Choosing N-representability conditions beyond P, Q and G: 6 electrons in 6 orbitals of disulfur monoxide

Disulfur monoxide (OS₂, SMILES O=S=S, with its heavy atoms numbered from the left). It lies in the xy plane. Bond lengths in Å: S2–S3 1.91. We keep 6 electrons in 6 localized RHF/6-31G* orbitals, and freeze the other 34. Filled in the mean field: 1 = σ(S2–S3), 2 = πz(S2–S3), 3 = p(S3). Empty: 4 = σ*(S2–S3), 5 = outer hybrid(S3), 6 = outer hybrid′(S3). Outer orbitals lie beyond the valence shells.

H = Σ h_pq E_pq + ½ Σ (pq|rs)(E_pq E_rs − δ_qr E_ps), where E_pq = a_p†a_q + b_p†b_q, and a and b annihilate up and down electrons. Our bounds are for this finite model, defined by these rounded integrals, with h_pq = h_qp, (pq|rs) = (qp|rs) = (rs|pq) and all others zero. Repulsion integrals under 5 were replaced by their mean field. All energies are in millihartree.
h11 = −3055, h22 = −2336, h33 = −2332, h44 = −2021, h55 = −1557, h66 = −1582, h13 = 12, h14 = 136, h15 = 38, h26 = 345, h35 = 391
(11|11) = 629, (11|22) = 414, (11|33) = 391, (11|44) = 468, (11|55) = 406, (11|66) = 425, (22|22) = 385, (22|33) = 362, (22|44) = 364, (22|55) = 348, (22|66) = 389, (33|33) = 453, (33|44) = 361, (33|55) = 420, (33|66) = 398, (44|44) = 411, (44|55) = 361, (44|66) = 376, (55|55) = 425, (55|66) = 395, (66|66) = 449
(12|12) = 40, (13|13) = 27, (14|14) = 97, (15|15) = 36, (16|16) = 41, (23|23) = 18, (24|24) = 20, (25|25) = 8, (26|26) = 57, (34|34) = 20, (35|35) = 72, (36|36) = 16, (45|45) = 37, (46|46) = 35, (56|56) = 20
(11|13) = −7, (11|14) = 19, (11|15) = −16, (11|26) = −106, (11|35) = −109, (22|14) = −21, (22|15) = −6, (22|26) = −61, (22|35) = −62, (33|14) = −67, (33|15) = −5, (33|26) = −54, (33|35) = −75, (44|15) = −8, (44|26) = −67, (44|35) = −75, (55|14) = −75, (55|15) = −9, (55|26) = −64, (55|35) = −88, (66|13) = 9, (66|14) = −72, (66|15) = −18, (66|26) = −80, (66|34) = −12, (66|35) = −78, (66|45) = 8
(12|16) = −35, (12|24) = −5, (12|36) = −8, (12|46) = 18, (12|56) = 7, (13|15) = −26, (13|26) = −5, (13|34) = −16, (13|45) = 23, (14|26) = 16, (14|35) = 25, (15|26) = 12, (15|34) = 18, (15|45) = −33, (16|24) = 11, (16|36) = 12, (16|46) = −30, (16|56) = −10, (23|56) = 14, (24|36) = 5, (24|46) = −17, (25|36) = 7, (25|56) = −5, (26|34) = 6, (26|35) = 43, (26|45) = −10, (34|45) = −18, (36|46) = −13, (36|56) = −8, (46|56) = 9

How cheaply can we bound the energy E of the lowest singlet to within 0.3? The variational 2-RDM (two-electron reduced density matrix) lower bound, or bootstrap, is a semidefinite program. Its unknowns are the one- and two-body moments (expectation values), and it minimizes ⟨H⟩ under conditions that the true state meets. The moments that it finds, the minimizer, need not be those of any state. They can be taken real, and averaged over spin rotations and the changes of orbitals' signs that leave H unchanged. We start with the sum rules ⟨N⟩ = 6, ⟨E_pq N⟩ = 6⟨E_pq⟩ and ⟨S²⟩ = 0, and with ⟨O†O⟩ ≥ 0 for every O that removes two electrons (the P condition), adds two (Q) or moves one (G). At each step we try further conditions, going on to larger ones, up to a limit, if none gains much. We shortlist them by their results, and from that list keep the cheapest that meets the target, or else the cheapest that gains at least three quarters as much as the best.

For orbital 1, say, α1 = a1†a1, β1 = b1†b1, α1′ = 1 − α1, n1 = E11, m1 = 2 − n1, S1 is its spin, and z1, s1 and d1 project on zero, single and double occupation. A configuration lists the number of electrons in each orbital. The upper bound comes from a truncated configuration-interaction (CI) trial state, here CISD (up to two electrons moved from 222000), at −9499.477. Its main configurations, with their weights rounded down, are 222000 98.8%, 022200 0.35%, 220020 0.19%, 211011 0.18%, 121110 0.09%, 202002 0.08%. We build several such states with the help of full CI, which is affordable here, and pick one with a small error. Full CI also guides the search, by showing how much is left to gain. Numbers are computed in floating point unless they are called proved. Proved bounds are rounded outwards. Unproved energies and gains can be off by 1 in their last digit, as we round them so that they add up. Working uses the printed numbers, an expectation value given without working uses the unrounded moments, and a 0 may be a small number rounded.

Step 1. P, Q and G give −9501.775, which leaves a gap of 2.298. We show a few of the moments, rounded, in units of 10⁻⁵. We mostly pick ones that differ a lot from the trial state's, or that a test below depends on.
moment | meaning | trial state | minimizer
z1 | σ(S2–S3) empty | 386 | 491
m1m2 | holes in σ(S2–S3) times holes in πz(S2–S3) | 42 | 397
m1m3 | holes in σ(S2–S3) times holes in p(S3) | 99 | 558
m1n5 | holes in σ(S2–S3) times electrons in outer hybrid(S3) | 165 | 631
S1·S3 | spin correlation of σ(S2–S3) and p(S3) | −74 | −75
E41² | a pair from σ(S2–S3) to σ*(S2–S3) | −11779 | −12655
E62E53 | electrons from πz(S2–S3) to outer hybrid′(S3) and from p(S3) to outer hybrid(S3) | −8306 | −9536
Against the trial state, the minimizer changes the terms of H that move no electrons by +2.96. Among the others, it saves most on moving two electrons from πz(S2–S3) and p(S3) to outer hybrid(S3) and outer hybrid′(S3) (−1.10), then a pair from σ(S2–S3) to σ*(S2–S3) (−0.85), then a pair from σ(S2–S3) to outer hybrid′(S3) (−0.67).
With K = n4 + n5 + n6 electrons excited, ⟨K(K − 1)⟩/⟨K⟩ would be 1 for double excitations alone. It is 1.00 in the trial state and 1.73 in the minimizer, whose excitations come in larger bunches.

Erdahl's T1 condition is ⟨O†O + OO†⟩ ≥ 0 for any sum O of products of three annihilators. The three-body terms cancel. T2 is like T1, but for products of a creator followed by two annihilators. The negative eigenvalues of the whole T1 matrix, over spin orbitals, add up to −3848 in those units, with most weight on products of the orbitals 145 (14%), 236 (10%), 146 (9%) and 135 (7%). Those of T2 add up to −16583, led by 5†26 (4%), 3†14 (3%), 6†35 (3%) and 1†14 (3%).

To find the numbered tests, we scan thousands of simple inequalities at the minimizer, and pick a few that it breaks, favouring short ones with a large estimated gain. For contrast, we sometimes add one that it meets.

(1) The spin of σ(S2–S3) can't pair fully with p(S3) and σ*(S2–S3) at once. They have spin j ≤ 1, and its product with a spin ½ is at least −(j + 1)/2. So S1·(S3 + S4) ≥ −s1.
⟨s1 + S1·S3 + S1·S4⟩ = 29 + (−75) + 2 = −44, which is impossible. The trial state gives 57. Mixing in 44/101 ≈ 44% of the trial state would repair it, so alone it can close at most that much of the gap.

(2) X = α1′ + α3′ − β1′ takes integer values, so X(X − 1) ≥ 0.
⟨½X(X − 1)⟩ = ⟨β1′ − α1′β1′ + α1′α3′ − β1′α3′⟩ = 505 − 491 + 115 − 164 = −35, which is impossible. The trial state gives 21.7.

Braces limit O to some orbitals. Three sets in braces give the orbitals for each of O's three factors. Doublet or quartet limits O to that spin. We can ask that a few orbitals have a positive reduced density matrix, with only the electron numbers and spins that the other orbitals can complete. Its higher moments are new unknowns, shared with any other condition on those orbitals.
A condition's cost is its number of Lagrange multipliers: one for an equation or inequality, and r(r + 1)/2 for each spin block with r rows, which makes 2034 for P, Q and G. Its least eigenvalue is that of its matrix at the current minimizer, in the moments' units, with a row for each distinct product of operators. Its gain is the rise in the bound when we add it and solve again. A density matrix has a row for each allowed state. Higher moments are chosen to make the least eigenvalue as large as possible, even where kept conditions share them.
To search for good orbitals for a type of condition, we estimate the gains of many choices, solve with up to three of the most promising, and list the best. Other candidates may just take the orbitals of a numbered test. In all we solve with 16 conditions, and list 8.
condition | cost | least eigenvalue | gain
(1) alone | 1 | – | 0.042
density matrix of {1,3} | 15 | −10 | 0.098
quartet T2 on {1,3,5} | 45 | −63 | 0.160
(1) for every choice of orbitals | 60 | – | 0.054
doublet T2 on {1,3}†{1,3}{4,5} | 136 | −105 | 0.285
doublet T1 on {1,3}{1,4,5}{3,4,5} | 171 | −121 | 0.430
T1 on {4,5}{1,3,4}{1,3,5} | 181 | −122 | 0.436
quartet T1 | 210 | −63 | 0.324
We keep doublet T1 on {1,3}{1,4,5}{3,4,5}, and the gap falls to 1.868.

Step 2.
moment | meaning | trial state | minimizer
d6 | outer hybrid′(S3) doubly occupied | 121 | 205
z1 | σ(S2–S3) empty | 386 | 466
m1m3 | holes in σ(S2–S3) times holes in p(S3) | 99 | 436
n4n6 | electrons in σ*(S2–S3) times electrons in outer hybrid′(S3) | 39 | 321
E62E53 | electrons from πz(S2–S3) to outer hybrid′(S3) and from p(S3) to outer hybrid(S3) | −8306 | −9254
⟨K(K − 1)⟩/⟨K⟩ is 1.59, against 1.00 in the trial state.

The negative eigenvalues of T1 add up to −2160, led by 146 (12%), 126 (9%), 235 (8%) and 345 (6%). Those of T2 add up to −11222, led by 4†26 (3%), 2†14 (3%), 1†14 (3%) and 6†26 (3%).

(3) The spin of πz(S2–S3) can couple to outer hybrid′(S3) only while that holds one electron, and S2·S6 is −¾ in a singlet and ¼ in a triplet. So S2·S6 ≥ −¾ s6.
⟨¾ s6 + S2·S6⟩ = ¾(189) + (−163) = −21.25, which is impossible. The trial state gives 34. So alone it can close at most 21.25/55.25 ≈ 38% of the gap.

(4) This tests the amplitude for moving two electrons from p(S3) and σ*(S2–S3) to σ(S2–S3) and outer hybrid(S3) with the T2 operators u = b1†a1b4 and v = b3†a1b5, writing (u,v) for ⟨u†v + vu†⟩.
(u,u) = ⟨α1β1′β4 + α1′β1β4′⟩ = ⟨α1′ − α1′β1′ − α1′β4 + β1′β4⟩ = 488 − 466 − 443 + 437 = 16
(v,v) = ⟨α1β3′β5 + α1′β3β5′⟩ = ⟨α1′ − α1′β3′ − α1′β5 + β3′β5⟩ = 488 − 126 − 85 + 366 = 643
(u,v) = ⟨−b1†b5†b4b3⟩ = 192
For O = 3u − v, (O,O) = 9(16) + 643 − 6(192) = −365, which is impossible. The trial state gives 249. So alone it can close at most 365/614 ≈ 59% of the gap.

(5) Let T = S1 + S2 + S6, the spin of σ(S2–S3), πz(S2–S3) and outer hybrid′(S3), and X = s2 − s1 − s6. If just 2 is singly occupied, X = 1 and a spin is left over, so T² ≥ ¾. Otherwise X ≤ 0. So T² ≥ ¾X.
⟨T² − ¾X⟩ = ⟨(3/2) s1 + (3/2) s6 + 2 S1·S2 + 2 S1·S6 + 2 S2·S6⟩ = (3/2)(45) + (3/2)(189) + 2(−3) + 2(11) + 2(−163) = 41, so it holds. The trial state gives 240.

T2′ extends T2 by letting each of its two squares add its own single annihilators, on any of the same orbitals, to O.
We solve with 20 conditions, and list 12. From a long list like this one we also drop some at random, but never the best of all.
condition | cost | least eigenvalue | gain
(4) alone | 1 | – | 0.134
(3) alone | 1 | – | 0.019
(4) with any coefficients | 3 | −38 | 0.141
(3) for every choice of orbitals | 30 | – | 0.041
(5) for every choice of orbitals | 60 | – | 0.000
T1 on {4,5}{1,3,4}{1,3,5} | 181 | −14 | 0.019
density matrices of {1,3,5} and {2,3,6} | 210 | −2.9 | 0.258
quartet T1 | 210 | −33 | 0.179
T1 on {1,2,4,6} | 220 | −49 | 0.144
doublet T1 on {1,2}{1,3}{4,5,6} | 231 | −60 | 0.255
density matrices of {1,2,3}, {1,3,5} and {2,3,6} | 315 | −2.9 | 0.267
T2′ on {1,3}†{1,3}{3,4,5} | 520 | −67 | 0.298
The last addition has cut the gain of T1 on {4,5}{1,3,4}{1,3,5} from 0.436 to 0.019. We keep the density matrices of {1,3,5} and {2,3,6}, and the gap falls to 1.610.

Step 3.
moment | meaning | trial state | minimizer
z1 | σ(S2–S3) empty | 386 | 450
z2 | πz(S2–S3) empty | 134 | 211
m1n6 | holes in σ(S2–S3) times electrons in outer hybrid′(S3) | 135 | 393
n4n6 | electrons in σ*(S2–S3) times electrons in outer hybrid′(S3) | 39 | 288
E41² | a pair from σ(S2–S3) to σ*(S2–S3) | −11779 | −12487
⟨K(K − 1)⟩/⟨K⟩ is 1.45, against 1.00 in the trial state.

The negative eigenvalues of T1 add up to −1846, led by 146 (11%), 235 (10%), 126 (7%) and 136 (6%). Those of T2 add up to −8760, led by 2†14 (4%), 4†26 (4%), 1†14 (3%) and 1†25 (3%).

(6) X = β2′ + α4 + α6 − α2′ − β6 takes integer values, so X(X − 1) ≥ 0.
⟨½X(X − 1)⟩ = ⟨α2′ + β6 − α2′β2′ − α2′α4 + β2′α4 − α2′α6 + β2′α6 + α2′β6 − β2′β6 + α4α6 − α4β6 − α6β6⟩ = 329 + 292 − 211 − 122 + 108 − 245 + 140 + 140 − 245 + 63 − 81 − 183 = −15, which is impossible. The trial state gives 28.1. So alone it can close at most 15/43.1 ≈ 35% of the gap.

(7) This tests the amplitude for moving two electrons from p(S3) and σ*(S2–S3) to σ(S2–S3) and outer hybrid(S3) with the T2 operators u = b1†a1b4, v = b1†a2b6, w = b3†a1b5 and x = b1†b2a6.
(u,u) = ⟨α1β1′β4 + α1′β1β4′⟩ = ⟨α1′ − α1′β1′ − α1′β4 + β1′β4⟩ = 492 − 450 − 442 + 440 = 40
(v,v) = ⟨β1′α2β6 + β1α2′β6′⟩ = ⟨α2′ − β1′α2′ + β1′β6 − α2′β6⟩ = 329 − 64 + 93 − 140 = 218
(w,w) = ⟨α1β3′β5 + α1′β3β5′⟩ = ⟨α1′ − α1′β3′ − α1′β5 + β3′β5⟩ = 492 − 99 − 67 + 348 = 674
(x,x) = ⟨β1′β2α6 + β1β2′α6′⟩ = ⟨β2′ − β1′β2′ + β1′α6 − β2′α6⟩ = 329 − 50 + 104 − 140 = 243
(u,v) = ⟨a2†b6†b4a1⟩ = −60
(u,w) = ⟨−b1†b5†b4b3⟩ = 200
(u,x) = ⟨−a6†b2†b4a1⟩ = 8
(v,w) = 0
(v,x) = ⟨−a2†b6†b2a6⟩ = −104
(w,x) = 0
For O = 7u + 2v − 2w + x, (O,O) = 49(40) + 4(218) + 4(674) + 243 + 28(−60) − 28(200) + 14(8) − 8(0) + 4(−104) − 4(0) = −1813, which is impossible. The trial state gives 797. So alone it can close at most 1813/2610 ≈ 69% of the gap.

(8) An orbital that is empty or doubly occupied acts as a spin ½ (Anderson's pseudospin), which adding a pair flips. W = ¼[(n1 − 1)(n2 − 1) + (E12² + E21²)] is a product of the pseudospins of σ(S2–S3) and πz(S2–S3). It is ¼ or −¾ if neither is singly occupied, and otherwise 0. So W ≤ ¼(1 − s2).
⟨¼(1 − s2) − W⟩ = ⟨¼ m1 + ½ z2 − ¼ m1m2 − ½ E21²⟩ = ¼(984) + ½(211) − ¼(227) − ½(491) ≈ 49, so it holds. The trial state gives 112.

We solve with 25 conditions, and list 12.
condition | cost | least eigenvalue | gain
(6) alone | 1 | – | 0.008
(7) alone | 1 | – | 0.151
(7) with any coefficients | 10 | −33 | 0.153
(8) for every choice of orbitals | 30 | – | 0.000
density matrix of {2,4,6} | 105 | −2.5 | 0.037
T1 on {1,2}{5,6}{1,2,3} | 157 | −34 | 0.101
density matrices of {2,4,5}, {2,4,6}, {2,5,6} and {3,4,5} | 420 | −4.3 | 0.097
T2′ on {1,3}†{1,3}{3,4,5} | 520 | −42 | 0.183
T2′ on {1,3}†{1,2,3}{4,5,6} | 1347 | −51 | 0.289
density matrices of {1,2,4,6} and {1,3,4,5} | 1720 | −2.1 | 0.919
all of T1 | 2695 | −81 | 0.991
T2 on {1,2,3,4,6}†{2,4,6}{1,2,4,6} | 3315 | −65 | 0.375
We keep the density matrices of {1,2,4,6} and {1,3,4,5}, and the gap falls to 0.691.

Step 4.
moment | meaning | trial state | minimizer
d6 | outer hybrid′(S3) doubly occupied | 121 | 149
m2n4 | holes in πz(S2–S3) times electrons in σ*(S2–S3) | 221 | 445
m3n6 | holes in p(S3) times electrons in outer hybrid′(S3) | 236 | 402
n4n6 | electrons in σ*(S2–S3) times electrons in outer hybrid′(S3) | 39 | 197
E52E63 | electrons from πz(S2–S3) to outer hybrid(S3) and from p(S3) to outer hybrid′(S3) | 2564 | 2023
Against the trial state, the minimizer changes the terms of H that move no electrons by +1.16. Among the others, it saves most on moving two electrons from πz(S2–S3) and p(S3) to outer hybrid(S3) and outer hybrid′(S3) (−0.31), then a pair from σ(S2–S3) to σ*(S2–S3) (−0.29), then a pair from p(S3) to outer hybrid(S3) (−0.22).
⟨K(K − 1)⟩/⟨K⟩ is 1.29, against 1.00 in the trial state.

The negative eigenvalues of T1 add up to −1325, led by 136 (10%), 245 (9%), 236 (7%) and 235 (6%). Those of T2 add up to −5375, led by 4†36 (4%), 3†24 (3%), 5†26 (3%) and 6†45 (3%).

(9) This tests the amplitude for moving two electrons from πz(S2–S3) and outer hybrid(S3) to p(S3) and outer hybrid′(S3) with the T1 operators u = a1a3a6, v = a1a2a5 and w = a2a3a5.
(u,u) = ⟨α1α3α6 + α1′α3′α6′⟩ = ⟨α6 + α1′α3′ − α1′α6 − α3′α6⟩ = 256 + 11 − 51 − 87 = 129
(v,v) = ⟨α1α2α5 + α1′α2′α5′⟩ = ⟨α5 + α1′α2′ − α1′α5 − α2′α5⟩ = 375 + 25 − 55 − 69 = 276
(w,w) = ⟨α2α3α5 + α2′α3′α5′⟩ = ⟨α5 + α2′α3′ − α2′α5 − α3′α5⟩ = 375 + 81 − 69 − 328 = 59
(u,v) = ⟨a3†a6†a5a2⟩ = −205
(u,w) = ⟨a1†a6†a5a2⟩ = −32
(v,w) = ⟨a3†a1α2′ − a3†a1α5⟩ = −32 − (−19) = −13
For O = 3u + 2v + w, (O,O) = 9(129) + 4(276) + 59 + 12(−205) + 6(−32) + 4(−13) = −380, which is impossible. The trial state gives 162. So alone it can close at most 380/542 ≈ 70% of the gap.

(10) This tests the amplitude for moving two electrons from πz(S2–S3) and outer hybrid(S3) to p(S3) and outer hybrid′(S3) with the T2 operators u = b6†a2a6, v = b4†a3a6, w = b5†a3a6 and x = b6†a1a4.
(u,u) = ⟨α2α6β6′ + α2′α6′β6⟩ = ⟨α6 − α2′α6 + α2′β6 − α6β6⟩ = 256 − 222 + 131 − 149 = 16
(v,v) = ⟨α3β4′α6 + α3′β4α6′⟩ = ⟨α6 + α3′β4 − α3′α6 − β4α6⟩ = 256 + 92 − 87 − 57 = 204
(w,w) = ⟨α3β5′α6 + α3′β5α6′⟩ = ⟨α6 + α3′β5 − α3′α6 − β5α6⟩ = 256 + 237 − 87 − 90 = 316
(x,x) = ⟨α1α4β6′ + α1′α4′β6⟩ = ⟨α4 − α1′α4 + α1′β6 − α4β6⟩ = 554 − 411 + 52 − 57 = 138
(u,v) = ⟨−a3†b6†b4a2⟩ = 48
(u,w) = ⟨−a3†b6†b5a2⟩ = 65
(u,x) = ⟨a2†a6†a4a1⟩ = −33
(v,w) = ⟨b5†b4α3′ − b5†b4α6⟩ = −1 − 30 = −31
(v,x) = 0
(w,x) = 0
For O = 5u − v − w + x, (O,O) = 25(16) + 204 + 316 + 138 − 10(48) − 10(65) + 10(−33) + 2(−31) − 2(0) − 2(0) = −464, which is impossible. The trial state gives 217.

(11) W = 3 S2·S6 − 5 S2·S5 vanishes unless πz(S2–S3) has an unpaired electron. If only orbital 6 has one too, W ≥ −9/4, and if only 5 has, W ≥ −5/4. If both have, W is −½ in the quartet and −3 or 4 in the doublets. So W ≥ −3 s2.
⟨3 s2 + 3 S2·S6 − 5 S2·S5⟩ = 3(220) + 3(−137) − 5(37) = 64, so it holds. The trial state gives 128.

We solve with 15 conditions, and list 9.
condition | cost | least eigenvalue | gain
(9) alone | 1 | – | 0.075
(11) alone | 1 | – | 0.000
(9) with any coefficients | 6 | −28 | 0.087
(10) with any coefficients | 10 | −18 | 0.053
T1 on {5,6}{2,4,5}{1,2,3,6} | 808 | −44 | 0.181
T2 on {4,5,6}†{4,6}{1,2,3} | 837 | −30 | 0.085
T1 on {2,3,4,5,6} | 875 | −40 | 0.117
quartet T2 on {2,3,4,5,6} | 1275 | −37 | 0.126
all of T1 | 2695 | −58 | 0.309
We keep all of T1, and the gap falls to 0.382.

Step 5. The unit is now 10⁻⁶.
moment | meaning | trial state | minimizer
d6 | outer hybrid′(S3) doubly occupied | 1215 | 1341
m2n4 | holes in πz(S2–S3) times electrons in σ*(S2–S3) | 2211 | 3384
n4n6 | electrons in σ*(S2–S3) times electrons in outer hybrid′(S3) | 385 | 1299
S2·S6 | spin correlation of πz(S2–S3) and outer hybrid′(S3) | −1412 | −1447
E41² | a pair from σ(S2–S3) to σ*(S2–S3) | −117789 | −120040

The whole T1 matrix has hardly any negative part. The negative eigenvalues of T2 add up to −5505, led by 6†26 (6%), 6†45 (4%), 2†13 (3%) and 4†36 (3%).

(12) This tests the amplitude for moving two electrons from πz(S2–S3) and σ*(S2–S3) to σ(S2–S3) and outer hybrid′(S3) with the T2 operators u = b6†a2a6, v = b4†a1a6, w = b5†a2a5 and x = b4†a3a6.
(u,u) = ⟨α2α6β6′ + α2′α6′β6⟩ = ⟨α6 − α2′α6 + α2′β6 − α6β6⟩ = 168
(v,v) = ⟨α1β4′α6 + α1′β4α6′⟩ = ⟨α6 + α1′β4 − α1′α6 − β4α6⟩ = 5648
(w,w) = ⟨α2α5β5′ + α2′α5′β5⟩ = ⟨α5 − α2′α5 + α2′β5 − α5β5⟩ = 1700
(x,x) = ⟨α3β4′α6 + α3′β4α6′⟩ = ⟨α6 + α3′β4 − α3′α6 − β4α6⟩ = 2472
(u,v) = ⟨−a1†b6†b4a2⟩ = 799
(u,w) = ⟨−a5†b6†b5a6⟩ = −295
(u,x) = ⟨−a3†b6†b4a2⟩ = 203
(v,w) = 0
(v,x) = ⟨−a3†a1β4 + a3†a1α6⟩ = −238
(w,x) = 0
For O = 13u − 2v + 2w − x, (O,O) = 169(168) + 4(5648) + 4(1700) + 2472 − 52(799) + 52(−295) − 26(203) − 8(0) + 4(−238) − 4(0) = −2862, which is impossible. The trial state gives 8038. So alone it can close at most 2862/10900 ≈ 26% of the gap.

We solve with 8 conditions, and list 6.
condition | cost | least eigenvalue | gain
(12) alone | 1 | – | 0.004
quartet T1 | 210 | 0 | 0.000
density matrices of {1,2,3}, {1,2,5}, {1,3,6} and {1,5,6} | 420 | 3.5 | 0.001
T2′ on {2,3,5,6} | 2928 | −53 | 0.005
T2 on {2,3,5,6}†{2,3,5,6}{1,2,3,4,6} | 9346 | −125 | 0.028
T2 on {1,2,3,5,6}†{1,2,3,4,5,6}{1,2,3,4,5,6} | 19140 | −158 | 0.091
We keep T2 on {1,2,3,5,6}†{1,2,3,4,5,6}{1,2,3,4,5,6}, and the gap falls to 0.291.

These five additions cost 23936, and meet the target. Leaving out each addition in turn would lose 0.000, 0.000, 0.030, 0.011 and 0.091. So the density matrices of {1,3,5} and {2,3,6}, the costliest that the target can spare, could now be dropped, which would save 210 and leave a gap of 0.291. For comparison, P, Q and G would leave 0.677 with all of T1 at a cost of 2695, or 0.174 with all of T2′ at a cost of 30201.

For the conditions that we kept, the Lagrange multipliers write H as a constant plus terms with nonnegative expectation values (a sum-of-squares certificate, too long to print). Rounding them and the trial state, checking in exact arithmetic and rounding the result outwards proves −9499.769 ≤ E ≤ −9499.477.
Evaluating the certificate in the trial state shows where the remaining gap is, rounded so as to add up: 0.016 in P, 0.036 in Q, 0.118 in G, 0.001 in the density matrices of {1,3,5} and {2,3,6}, 0.026 in the density matrices of {1,2,4,6} and {1,3,4,5}, 0.013 in all of T1 and 0.081 in T2 on {1,2,3,5,6}†{1,2,3,4,5,6}{1,2,3,4,5,6}. The other condition has under 0.001. Full CI gives −9499.638, so 0.161 of the gap is the trial state's own error.